Weighted clusters for the spin-1/2 XXZ model on the star lattice, J = (1, 0.3), Δ = −0.25

Spins 1/2 sit on the infinite star lattice (3.12²). Its 2D cell has six sites (A1 to A6), and A6(0,−1) is A6 shifted by (0,−1) cells. Each cell's nine bonds form two symmetry classes:
class 1, J₁ = 1: A1–A2, A1–A3, A2–A3, A4–A5, A4–A6, A5–A6 (making triangles)
class 2, J₂ = 0.3: A1–A6(0,−1), A2–A4, A3–A5(−1,0) (making dimers)
H = Σ J (SˣᵢSˣⱼ + SʸᵢSʸⱼ + Δ SᶻᵢSᶻⱼ) counts each bond once, with Δ = −0.25 and ħ = 1. Bound the ground-state energy per site, e.

Bounds are rounded outwards (lower ones down, upper ones up), and the levels in the term-by-term sum down. Gaps and percentages come from the printed numbers.

Let t₁, t₂ be the means of ⟨SˣSˣ + SʸSʸ⟩ over each class and z₁, z₂ those of ⟨SᶻSᶻ⟩ over each class. Then e = t₁ + 0.15 t₂ − 0.25 z₁ − 0.0375 z₂. One bond splits by its total Sᶻ, with levels −0.4375, 0.5625, −0.0625 in class 1; −0.13125, 0.16875, −0.01875 in class 2. Term by term, e ≥ −0.4375 − (1/2) × 0.1313 > −0.5032.

Any state bounds e from above. These repeat a unit along the given cell vectors, perhaps with commuting or disjoint gates on top, so that interval arithmetic can evaluate them on the infinite lattice.
optimized unit | repeated by | e ≤
six unentangled spins | (1,0) (0,1) | −0.1625 + 10⁻⁶
six spins with 9 commuting gates exp(−iθSᶻSᶻ), one a bond, in local axes | (1,0) (0,1) | −0.1726
one 12-site cluster | (1,0) (1,−2) | −0.1758
one 12-site cluster joined by two 4-site and one 2-site gate | (1,0) (1,−2) | −0.1774

For Anderson's cluster bound, spread one cell's total couplings, 6 for t₁, 0.9 for t₂, −1.5 for z₁ and −0.225 for z₂, over the matching terms in a cluster, to make an operator W. Averaged over its symmetry copies, ⟨W⟩ = 6e in the ground state, so e ≥ λ/6 for its lowest eigenvalue λ. The weights can be tuned, and other terms added with weights that cancel over equivalent places, since neither changes that average. These are six of 39 clusters tried with tuned weights, each the best trade-off of bound and simplicity in its size range, except V, picked as a weaker contrast:
I, A1 with two of its three neighbours and two further sites: A1, A2, A3, A4, A5(−1,0)
II, a class-2 bond with its four neighbours and one further site: A1, A6(0,−1), A3, A2, A4(0,−1), A5(0,−1), A4
III, A1 with two of its three neighbours and six further sites: A1, A2, A3, A4, A5(−1,0), A5, A4(−1,0), A6, A6(−1,0)
IV, a class-1 triangle with its three neighbours and six further sites: A1, A2, A3, A4, A5(−1,0), A6(0,−1), A5, A6, A4(−1,0), A4(0,−1), A5(0,−1), A6(−1,0)
V, a dodecagon: A1, A2, A4, A5, A3(1,0), A1(1,0), A6(1,−1), A4(1,−1), A2(1,−1), A3(1,−1), A5(0,−1), A6(0,−1)
VI, A1 with its three neighbours and ten further sites: A1, A6(0,−1), A2, A3, A4(0,−1), A5(0,−1), A4, A5(−1,0), A5, A4(−1,0), A6, A6(−1,0), A2(0,−1), A3(1,−1)

The table has certified lower bounds on e, with the number of free weights in brackets. The gap is from a row's best bound to the best trial state's energy, relative to that energy's magnitude, 0.1774.
cluster | sites | bonds by class | equal weights | tuned weights | added pair terms | added four-site terms | gap | seconds
I | 5 | 3+2 | −0.1936 | −0.1917 (2) | −0.1917 (4) | −0.1917 (7) | 8.1% | 0.1
II | 7 | 6+2 | −0.1969 | −0.1875 (12) | −0.1865 (26) | −0.1863 (148) | 5.0% | 0.7
III | 9 | 9+2 | −0.1988 | −0.1862 (8) | −0.1852 (18) | not run | 4.4% | 0.6
IV | 12 | 12+3 | −0.1993 | −0.1846 (4) | −0.1846 (6) | not run | 4.1% | 1
V | 12 | 6+6 | −0.4413 | none free | none free | none free | 149% | 0.5
VI | 14 | 12+5 | −0.1940 | −0.1840 (16) | −0.1836 (64) | not run | 3.5% | 31
On VI, tuned weights close 60% of the gap from −0.1940 and added pair terms 2.4%. The 9 sites of III beat the 12 of V by 0.2561.

Number the sites of IV from 1 to 12. Each row's terms share its weight evenly.
for | terms | equal weight | mean in a ground state of that W | tuned weight
t₁ | 1–2, 1–3, 2–3 | 1.5 | −0.132 | 3.155
t₁ | 4–7, 4–8, 5–9, 5–12, 6–10, 6–11 | 3 | 0.000 | 1.98
t₁ | 7–8, 9–12, 10–11 | 1.5 | −0.500 | 0.865
t₂ | 1–6, 2–4, 3–5 | 0.9 | −0.436 | 0.9
z₁ | 1–2, 1–3, 2–3 | −0.375 | −0.026 | −0.697
z₁ | 4–7, 4–8, 5–9, 5–12, 6–10, 6–11 | −0.75 | 0.000 | −0.46
z₁ | 7–8, 9–12, 10–11 | −0.375 | −0.250 | −0.343
z₂ | 1–6, 2–4, 3–5 | −0.225 | −0.187 | −0.225
Equal weights let t₁ be −0.500 on 7–8 but 0.000 on the equivalent 4–7. Tuning gives these two terms the weights 0.29 and 0.33, and both means become −0.152 in a mixture of the tuned W's lowest states. For total Sᶻ = 0, 1, 2, 3, 4, W's lowest levels are −1.1076, −1.1010, −1.0890, −1.0633, −0.9280, and no other sector goes below the least of them. With these rounded weights, interval Cholesky factorization proves W ≥ −1.1077, so e ≥ −0.1847. The table's −0.1846 comes from a separate certificate, with the weights tuned to seven decimals.

The best lower bound is the table's entry for VI with added pair terms, whose certificate isn't printed. So −0.1836 ≤ e ≤ −0.1774, which is 0.0149 to 0.0211 below the unentangled state's −0.1625. Diagonalizing 12 sites with periods (1,0) (1,−2) gives an uncertified −0.1859, which the lower bound rules out for the infinite lattice.
uncertified mean | optimum of cluster VI | best trial state | difference × coefficient in e
t₁ | −0.1518 | −0.1516 | 0.0002
t₂ | −0.3326 | −0.2885 | 0.0066
z₁ | −0.0554 | −0.0560 | 0.0002
z₂ | −0.1144 | −0.0905 | −0.0009
The last column adds up to 0.0061, which differs from cluster VI's gap of 0.0062 owing to rounding.

Retuning cluster IV, without added terms, at other values of Δ gives these bounds, beside its uncertified means:
Δ | e ≥ | t₁ | t₂ | z₁ | z₂
−0.85 | −0.2444 | 0.00 | 0.00 | 0.25 | 0.25
−0.65 | −0.1869 | 0.00 | 0.00 | 0.25 | 0.25
−0.45 | −0.1727 | −0.13 | −0.38 | −0.02 | −0.13
−0.05 | −0.2011 | −0.16 | −0.31 | −0.07 | −0.12
0.15 | −0.2192 | −0.16 | −0.29 | −0.08 | −0.12
0.55 | −0.2576 | −0.16 | −0.27 | −0.08 | −0.12
Used as a trial state at another Δ, the original ground state has energy e + (z₁ + 0.15 z₂)(Δ + 0.25), which can't be below that row's bound. Since e ≤ −0.1774, Δ = 0.55 gives z₁ + 0.15 z₂ ≥ (−0.2576 + 0.1774)/0.8 ≥ −0.101 and Δ = −0.45 gives z₁ + 0.15 z₂ ≤ (−0.1727 + 0.1774)/(−0.2) ≤ −0.023.